Keeping one direction of a positive remainder for a quadratic-plus-quartic potential in five dimensions

(a) A particle in five dimensions has H = −∇² + V with V = r⁴/4 − r²/4 (ħ²/2m = 1). E₀ is its lowest energy with angular momentum ℓ = 2. Compare V with a solvable potential, then improve that bound by the Cauchy–Schwarz inequality.
(b) As in (a), with ℓ = 3.

Bounds are rounded outwards (lower ones down, upper ones up). Percentages come from the rounded numbers as printed.

(a) Writing ψ = r²Yf(r), with Y a spherical harmonic, makes f a radial function in 9 dimensions, with ∇²f = f″ + 8f′/r and weight r⁸.

With the harmonic potential V₀ = 9r²/4, H₀ has levels eₙ = (3/2)(4n + 9). It has φ = e^(−3r²/4) at energy e₀ = 27/2 and a gap Δ = 6 above it. The remainder P = V − V₀ + 25/4 is nonnegative,
  V − V₀ + 25/4 = r⁴/4 − 5r²/2 + 25/4 = (1/4)(r² − 5)² ≥ 0
and dropping it gives E₀ ≥ 27/2 − 25/4 = 29/4.

Keep instead P ≥ |Pφ⟩⟨Pφ|/⟨P⟩ and H₀ ≥ e₀ + Δ(1 − |φ⟩⟨φ|). Their sum exceeds e₀ by at least the lower eigenvalue δ of a 2 × 2 matrix on the span of φ and Pφ, with trace Δ + ⟨P²⟩/⟨P⟩ and determinant Δ⟨P⟩. Averaging over the normalized φ², ⟨rⁿ⁺²⟩/⟨rⁿ⟩ = (n + 9)/3, so ⟨r²⟩ = 3, ⟨r⁴⟩ = 11, ⟨r⁶⟩ = 143/3 and ⟨r⁸⟩ = 715/3. Then
  ⟨P⟩ = ⟨r⁴/4 − 5r²/2 + 25/4⟩ = 11/4 − 15/2 + 25/4 = 3/2
  ⟨P²⟩ = ⟨r⁸/16 − 5r⁶/4 + 75r⁴/8 − 125r²/4 + 625/16⟩ = 715/48 − 715/12 + 825/8 − 375/4 + 625/16 = 15/4
  trace = 6 + (15/4)/(3/2) = 17/2 and determinant = 9
so E₀ ≥ 29/4 + δ = 29/4 + 17/4 − √((17/4)² − 9) = 23/2 − √145/4 > 8.489. From above, φ itself gives E₀ ≤ 29/4 + 3/2 = 35/4 = 8.75.

Take f = (1 + 2r²/3)φ with φ = e^(−5r²/6), so that f′/φ = −10r³/9 − r/3. Averaging over the normalized φ², ⟨rⁿ⁺²⟩/⟨rⁿ⟩ = 3(n + 9)/10, so ⟨r²⟩ = 27/10, ⟨r⁴⟩ = 891/100, ⟨r⁶⟩ = 34749/1000 and ⟨r⁸⟩ = 312741/2000. Then
  norm = ⟨4r⁴/9 + 4r²/3 + 1⟩ = 99/25 + 18/5 + 1 = 214/25
  kinetic = ⟨100r⁶/81 + 20r⁴/27 + r²/9⟩ = 429/10 + 33/5 + 3/10 = 249/5
  potential = ⟨r⁸/9 + 2r⁶/9 − r⁴/12 − r²/4⟩ = 34749/2000 + 3861/500 − 297/400 − 27/40 = 23679/1000
and E₀ ≤ (249/5 + 23679/1000)/(214/25) = 73479/8560 < 8.584.

So 8.489 ≤ E₀ ≤ 8.584, a gap of 1.1% of the height above the bottom of the well (8.63). Numerically (uncertified) E₀ ≈ 8.5688. On the same scale the lower bounds 7.250 and 8.489 miss it by 15% and 0.92%, and the upper bounds 8.750 and 8.584 by 2.1% and 0.18%. The projection recovers 94% of what dropping P lost.

(b) Writing ψ = r³Yf(r), with Y a spherical harmonic, makes f a radial function in 11 dimensions, with ∇²f = f″ + 10f′/r and weight r¹⁰.

With the harmonic potential V₀ = 9r²/4, H₀ has levels eₙ = (3/2)(4n + 11). It has φ = e^(−3r²/4) at energy e₀ = 33/2 and a gap Δ = 6 above it. The remainder P = V − V₀ + 25/4 is nonnegative,
  V − V₀ + 25/4 = r⁴/4 − 5r²/2 + 25/4 = (1/4)(r² − 5)² ≥ 0
and dropping it gives E₀ ≥ 33/2 − 25/4 = 41/4.

Averaging over the normalized φ², ⟨rⁿ⁺²⟩/⟨rⁿ⟩ = (n + 11)/3, so ⟨r²⟩ = 11/3, ⟨r⁴⟩ = 143/9, ⟨r⁶⟩ = 715/9 and ⟨r⁸⟩ = 12155/27. Then
  ⟨P⟩ = ⟨r⁴/4 − 5r²/2 + 25/4⟩ = 143/36 − 55/6 + 25/4 = 19/18
  ⟨P²⟩ = ⟨r⁸/16 − 5r⁶/4 + 75r⁴/8 − 125r²/4 + 625/16⟩ = 12155/432 − 3575/36 + 3575/24 − 1375/12 + 625/16 = 245/108
  trace = 6 + (245/108)/(19/18) = 929/114 and determinant = 19/3
so E₀ ≥ 41/4 + δ = 41/4 + 929/228 − √((929/228)² − 19/3) > 11.120. From above, φ itself gives E₀ ≤ 41/4 + 19/18 = 407/36 < 11.306.

Take f = (1 + r²/2)φ with φ = e^(−7r²/8), so that f′/φ = −7r³/8 − 3r/4. Averaging over the normalized φ², ⟨rⁿ⁺²⟩/⟨rⁿ⟩ = 2(n + 11)/7, so ⟨r²⟩ = 22/7, ⟨r⁴⟩ = 572/49, ⟨r⁶⟩ = 17160/343 and ⟨r⁸⟩ = 583440/2401. Then
  norm = ⟨r⁴/4 + r² + 1⟩ = 143/49 + 22/7 + 1 = 346/49
  kinetic = ⟨49r⁶/64 + 21r⁴/16 + 9r²/16⟩ = 2145/56 + 429/28 + 99/56 = 1551/28
  potential = ⟨r⁸/16 + 3r⁶/16 − r²/4⟩ = 36465/2401 + 6435/686 − 11/14 = 57101/2401
and E₀ ≤ (1551/28 + 57101/2401)/(346/49) < 11.213.

So 11.120 ≤ E₀ ≤ 11.213, a gap of 0.82% of the height above the bottom of the well (11.3). Numerically (uncertified) E₀ ≈ 11.2012. On the same scale the lower bounds 10.250 and 11.120 miss it by 8.4% and 0.72%, and the upper bounds 11.306 and 11.213 by 0.93% and 0.10%. The projection recovers 91% of what dropping P lost.